OHe⁹⁺ at a bond length of 0.4, 5fπ state: a lower bound for an excited state, by cutting at its nodes

An electron moves around two fixed nuclei on the z axis: A, of charge 8, at z = −0.2, and B, of charge 2, at z = 0.2. Its distances are a from A and b from B. In atomic units, without the constant Coulomb energy between A and B,
  H = −∇²/2 + V, with V = −8/a − 2/b.
Use the prolate spheroidal coordinates λ = 5(a + b)/2 and μ = 5(a − b)/2, and let p = λ² − μ², so that λ ≥ 1, −1 ≤ μ ≤ 1 and V = 30μ/p − 50λ/p. The eigenfunctions with angular momentum 1 about the axis can be taken to be (x + iy) times a function of λ times a function of μ. E is the energy of the one with one node in λ and two nodes in μ, named here by its united-atom limit. Numerically, E ≈ −2.00969 (computed). The task is to prove E ≥ −2.02 without a basis set.

With the factor x + iy taken out, 0.08p(H + 2.02) acts as the sum of
  L = −(λ² − 1)∂²/∂λ² − 4λ∂/∂λ + 0.1616λ² − 4λ and
  M = −(1 − μ²)∂²/∂μ² + 4μ∂/∂μ + 2.4μ − 0.1616μ².
Let F be L's eigenvalue with one node, and G be M's with two nodes. If −2.02 is replaced by a higher energy, F + G falls, because p > 0, and it vanishes at E. So the claim is that F + G ≥ 0. Numerically F ≈ −9.8844 and G ≈ 9.9725, so the two lower bounds can afford to lose 0.0881 between them.

To bound an eigenvalue with n nodes, cut the range at any n points. Vanishing there is n conditions, so by the min–max principle the eigenvalue is at least the lowest of the pieces' own lowest eigenvalues, for functions that vanish at the cuts. Nothing is lost if the cuts are at the true nodes. By Barta's inequality, a piece's lowest eigenvalue is at least the infimum of w = Lφ/φ, or Mφ/φ, for any smooth φ that is positive inside it. Take φ to be exp(−S) times a factor that vanishes at the cuts, with separate coefficients in S on each piece. Each round works on one variable, and first tries moving its cuts, if any are free to move. If there are none, or that wins back too little of the loss, it adds a term instead. The terms to try are drawn at random from a short list, with some constants sized from the computed mean of λ on its outermost piece. They are judged by the total over the pieces, since moving the cuts can share out a gain. Optimized values are only computed. The losses come from the printed numbers, as does the final percentage, which is rounded up.

A hydrogen-like 5f orbital with this energy has its radial node at r ≈ 1.99. At that distance from the axis in the midplane, λ = √(1 + 25r²), so first cut at λ = 10.
On 1 ≤ λ ≤ 10, with φ = (10 − λ) exp(−αλ),
  w = −α²(λ² − 1) + (4α − 4)λ + 0.1616λ² − 2α(λ² − 1)/(10 − λ) + 4λ/(10 − λ).
The best choice is α ≈ 0.078, for which inf w ≈ −11.90.
On λ ≥ 10, with φ = (λ − 10) exp(−αλ),
  w = −α²(λ² − 1) + (4α − 4)λ + 0.1616λ² + 2α(λ² − 1)/(λ − 10) − 4λ/(λ − 10).
The best choice is α ≈ 0.281, for which inf w ≈ −11.58.

First cut μ at the nodes of the united atom's spherical harmonic, μ = −0.45 and 0.45. With only μ in S, some piece has no bound (computed), so include μ² too.
On −1 ≤ μ ≤ −0.45, with φ = (−0.45 − μ) exp(−αμ − βμ²),
  w = 2β(1 − μ²) + (2.4 − 4α)μ − (8β + 0.1616)μ² − 2α(1 − μ²)/(−0.45 − μ) − 4μ/(−0.45 − μ) − 4βμ(1 − μ²)/(−0.45 − μ) − (1 − μ²)(α + 2βμ)².
The best choice is α ≈ 1.23 and β ≈ 0.205, for which inf w ≈ 7.99.
On −0.45 ≤ μ ≤ 0.45, with φ = (0.45 + μ)(0.45 − μ) exp(−αμ − βμ²),
  w = 2β(1 − μ²) + (2.4 − 4α)μ − (8β + 0.1616)μ² − (10μ² − 2)/((0.45 + μ)(0.45 − μ)) − 4αμ(1 − μ²)/((0.45 + μ)(0.45 − μ)) − 8βμ²(1 − μ²)/((0.45 + μ)(0.45 − μ)) − (1 − μ²)(α + 2βμ)².
The best choice is α ≈ 0.068 and β ≈ −0.095, for which inf w ≈ 9.65.
On 0.45 ≤ μ ≤ 1, with φ = (μ − 0.45) exp(−αμ − βμ²),
  w = 2β(1 − μ²) + (2.4 − 4α)μ − (8β + 0.1616)μ² + 2α(1 − μ²)/(μ − 0.45) + 4μ/(μ − 0.45) + 4βμ(1 − μ²)/(μ − 0.45) − (1 − μ²)(α + 2βμ)².
The best choice is α ≈ −1.30 and β ≈ 0.360, for which inf w ≈ 11.83.

Round 1. The bounds lose 2.0 on F and 2.0 on G, so work on F. An attempt to move the cut gains little. The piece whose bound is furthest below its own computed level is λ ≥ 10, where the best S is about 0.28λ, for which w is −9.3, −11.5, 5.2 and 106.4 at λ = 13, 17, 29 and 52. Try another term in S:
  term | inf w on each piece
  ln(20 + λ) | −10.696, −10.705
  λ³ | −11.132, −11.581
  ln(1 + λ) | −10.164, −9.727
  1/λ | −11.234, −10.094
On the unbounded piece, λ² or λ³ would send w to −∞, so neither is ever used there, and the last entry in such a row is just the old bound.
Keep ln(1 + λ), which has the highest total, so that S = αλ + β ln(1 + λ).

Round 2. The bounds lose 0.28 on F and 2.0 on G, so work on G. The lowest piece is −1 ≤ μ ≤ −0.45. A piece's level rises as it shrinks, so adjust the cuts numerically, towards equal bounds. Rounded, the new cuts are at μ = −0.5221 and 0.3635, and inf w on the pieces is 9.933, 9.934 and 9.934.

Round 3. The bounds lose 0.28 on F and 0.040 on G, so work on F. The lowest piece is 1 ≤ λ ≤ 10. A piece's level rises as it shrinks, so adjust the cut numerically, towards equal bounds. Rounded, the new cut is at λ = 9.87, and inf w on the pieces is −10.011 and −10.017.

Round 4. The bounds lose 0.13 on F and 0.040 on G, so work on F. An attempt to move the cut gains little. The piece whose bound is furthest below its own computed level is 1 ≤ λ ≤ 9.87, where the best S is about 0.4319λ − 2.47 ln(1 + λ), for which w is −7.76, −9.80, −10.00, −9.83 and −9.61 at λ = 1.4, 3.4, 5.4, 7.4 and 9.2. Try another term in S:
  term | inf w on each piece
  1/(20 + λ) | −9.903, −9.970
  1/λ | −9.897, −9.920
  λ² | −9.915, −10.017
Keep 1/λ, which has the highest total, so that S = αλ + β ln(1 + λ) + γ/λ.

Round 5. The bounds lose 0.036 on F and 0.040 on G, so work on G. An attempt to move the cuts gains little. The piece whose bound is furthest below its own computed level is 0.3635 ≤ μ ≤ 1, where the best S is about −0.8809μ + 0.264μ², for which w is 15.084, 10.114, 9.935, 9.978 and 9.966 at μ = 0.4, 0.54, 0.68, 0.82 and 0.95. Try another term in S:
  term | inf w on each piece
  μ³ | 9.973, 9.934, 9.990
  ln(2 + μ) | 9.969, 9.934, 9.993
  ln(1 + μ²) | 9.976, 9.934, 9.995
Keep ln(1 + μ²), which has the highest total, so that S = αμ + βμ² + γ ln(1 + μ²).

The bounds are now about −9.9203 and 9.9341, whose sum is safely positive. So it is enough to prove F ≥ −9.927 and G ≥ 9.927. On each piece, try subsets of the terms, and keep the fewest that leave room for rounding. Round their coefficients one at a time, optimizing the rest again. With these rounded coefficients, each piece's inequality is one for a polynomial on an interval, and is proved by Bernstein subdivision:
  1 ≤ λ ≤ 9.87: φ = (9.87 − λ) exp(−S) with S = 0.41λ − 2.14 ln(1 + λ) + 0.97/λ gives w ≥ −9.927
  λ ≥ 9.87: φ = (λ − 9.87) exp(−S) with S = 0.40199λ − 1.987 ln(1 + λ) + 1.4/λ gives w ≥ −9.927
  −1 ≤ μ ≤ −0.5221: φ = (−0.5221 − μ) exp(−S) with S = 1.67μ + 0.32μ² gives w ≥ 9.927
  −0.5221 ≤ μ ≤ 0.3635: φ = (0.5221 + μ)(0.3635 − μ) exp(−S) with S = 0.298μ − 0.009μ² gives w ≥ 9.927
  0.3635 ≤ μ ≤ 1: φ = (μ − 0.3635) exp(−S) with S = −0.873μ + 0.26μ² gives w ≥ 9.927
Hence F + G ≥ 0, and E ≥ −2.02, which is within 0.52% of the computed E.